The one-dimensional soft-Coulomb model of [He–He–H]⁺

Four electrons on a continuous line repel by w(r) = 1/√(r² + 2.25), in atomic units. Fixed nuclei of charges 2, 2 and 1 at x = −3, 0 and 3 attract each with v(x) = −2/√((x + 3)² + 2.25) − 2/√(x² + 2.25) − 1/√((x − 3)² + 2.25). E is the lowest singlet, and E′ the lowest triplet. Nuclear repulsion is not included.

Bounds, including those on v, orbital energies and Onsager's cost, are rounded outwards (lower ones down, upper ones up). Gaps and the percentage recovered come from the printed numbers.

Cutting the line at ±14 with Neumann conditions can only lower E, and v ≥ −0.381 outside. With one, two, three or four electrons out there, their repulsion dropped and the rest bounded as below, the energy is at least −4.661 − 0.381 = −5.042, −3.616 − 2 × 0.381 = −4.378, −2.039 − 3 × 0.381 = −3.182 or −4 × 0.381 = −1.524. So a lower bound for |x| < 14 holds on the whole line, up to −5.042.

At the nuclei, v(−3) = −4/3 − 2/√11.25 − 1/√38.25 = −2.091, v(0) = −2/√11.25 − 4/3 − 1/√11.25 = −2.228 and v(3) = −2/√38.25 − 2/√11.25 − 2/3 = −1.586. Inside the cuts, orbitals 1 to 6 have energies of at least −2.039, −1.746, −1.433, −1.162, −0.915, −0.726. Dropping w gives E ≥ −2 × 2.039 − 2 × 1.746 = −7.570.

Onsager: w is positive definite, so the four electrons with countercharges 1.5, 1.4 and 0.8 at −3, 0 and 3 have energy ≥ 0, self-terms included. In place of their repulsion, v becomes −0.5/√((x + 3)² + 2.25) − 0.6/√(x² + 2.25) − 0.2/√((x − 3)² + 2.25), at a cost of ½(4 + 1.5² + 1.4² + 0.8²)w(0) + 3.22w(3) + 1.2w(6) ≤ 4.105. The new levels inside the cuts give E ≥ −2 × 0.507 − 2 × 0.345 − 4.105 = −5.809, recovering 80% of w's effect (about 2.21).

A preliminary trial state gives E ≤ −5.35. Bazley's inequality w ≥ P[P(w + c)⁻¹P]⁻¹P − c holds for any projection P and shift c > 0. If P keeps the orbital products with energy under the cutoff −5.35 + 6c, all others stay at or above −5.35, and a finite matrix gives the bound. Projected singly, the pairs in the orbitals (1,1,2,2), even or odd under exchange, would trade means for harmonic means:
pair | number | ⟨w⟩ | 1/⟨1/(w + 0.02)⟩ − 0.02
(1,1) even | 1 | 0.494 | 0.450
(1,2) odd | 3 | 0.418 − 0.085 ≈ 0.333 | 0.303
(1,2) even | 1 | 0.418 + 0.085 ≈ 0.503 | 0.460
(2,2) even | 1 | 0.404 | 0.328
First order is about −7.570 + 0.494 + 3 × 0.333 + 0.503 + 0.404 ≈ −5.170. The cutoff −5.23 keeps 135 singlets and gives −5.360. The best trial state's main configurations in the first eight orbitals have these uncertified weights.
orbitals | energy | in that matrix's lowest state | in the best trial state
(1,1,2,2) | −2 × 2.039 − 2 × 1.746 = −7.570 | 0.6656 | 0.6625
(1,1,2,4) | −2 × 2.039 − 1.746 − 1.162 = −6.986 | 0.1490 | 0.1502
(1,2,2,3) | −2.039 − 2 × 1.746 − 1.433 = −6.964 | 0.1020 | 0.1023
(1,1,2,3) | −2 × 2.039 − 1.746 − 1.433 = −7.257 | 0.0470 | 0.0473
(1,1,3,3) | −2 × 2.039 − 2 × 1.433 = −6.944 | 0.0166 | 0.0167
(1,2,3,4) | −2.039 − 1.746 − 1.433 − 1.162 = −6.380 | 0.0041 | 0.0042
(1,1,2,6) | −2 × 2.039 − 1.746 − 0.726 = −6.550 | 0.0027 | 0.0027
all others | – | 0.0130 | 0.0141

Rayleigh–Ritz with walls at ±14 gives upper bounds, and gaps are relative to w's effect, 2.21.
c | cutoff | Neumann states | lower | upper | gap | time
0.02 | −5.23 | 135 | −5.3600 | −5.3560 | 0.18% | 0.12 s
0.15 | −4.45 | 416 | −5.3576 | −5.3564 | 0.054% | 0.25 s
0.3 | −3.55 | 1186 | −5.35691 | −5.35655 | 0.016% | 1.0 s
At the fixed cutoff −4.45, c = 0.0075 gives −5.35809, c = 0.075 gives −5.35778, c = 0.15 gives −5.35756 and c = 0.165 gives only the omitted states' −4.45 − 6 × 0.165 = −5.44. Altogether −5.35691 ≤ E ≤ −5.35655.

The same method encloses the other state.
state | bound without w (inside the cuts) | main orbitals and weight | lower | upper | minus E
lowest triplet | −7.257 | (1,1,2,3), 68% | −5.22290 | −5.22205 | [0.13365, 0.13486]

Moving the three nuclei gives:
spacings | nuclear repulsion | that plus E | E′ − E
2, 2 | 6w(2) + 2w(4) = 2.8682 | [−3.0871, −3.0860] | [0.2050, 0.2076]
2.5, 2.5 | 6w(2.5) + 2w(5) = 2.4411 | [−3.20286, −3.20198] | [0.16830, 0.17077]
3, 3 | 6w(3) + 2w(6) = 2.112235 | [−3.24468, −3.24431] | [0.13365, 0.13486]
3.5, 3.5 | 6w(3.5) + 2w(7) = 1.8550 | [−3.2491, −3.2480] | [0.1034, 0.1063]
4.5, 4.5 | 6w(4.5) + 2w(9) = 1.4841 | [−3.2173, −3.2156] | [0.0652, 0.0686]
So along this path the total has a local minimum between (3, 3) and (4.5, 4.5).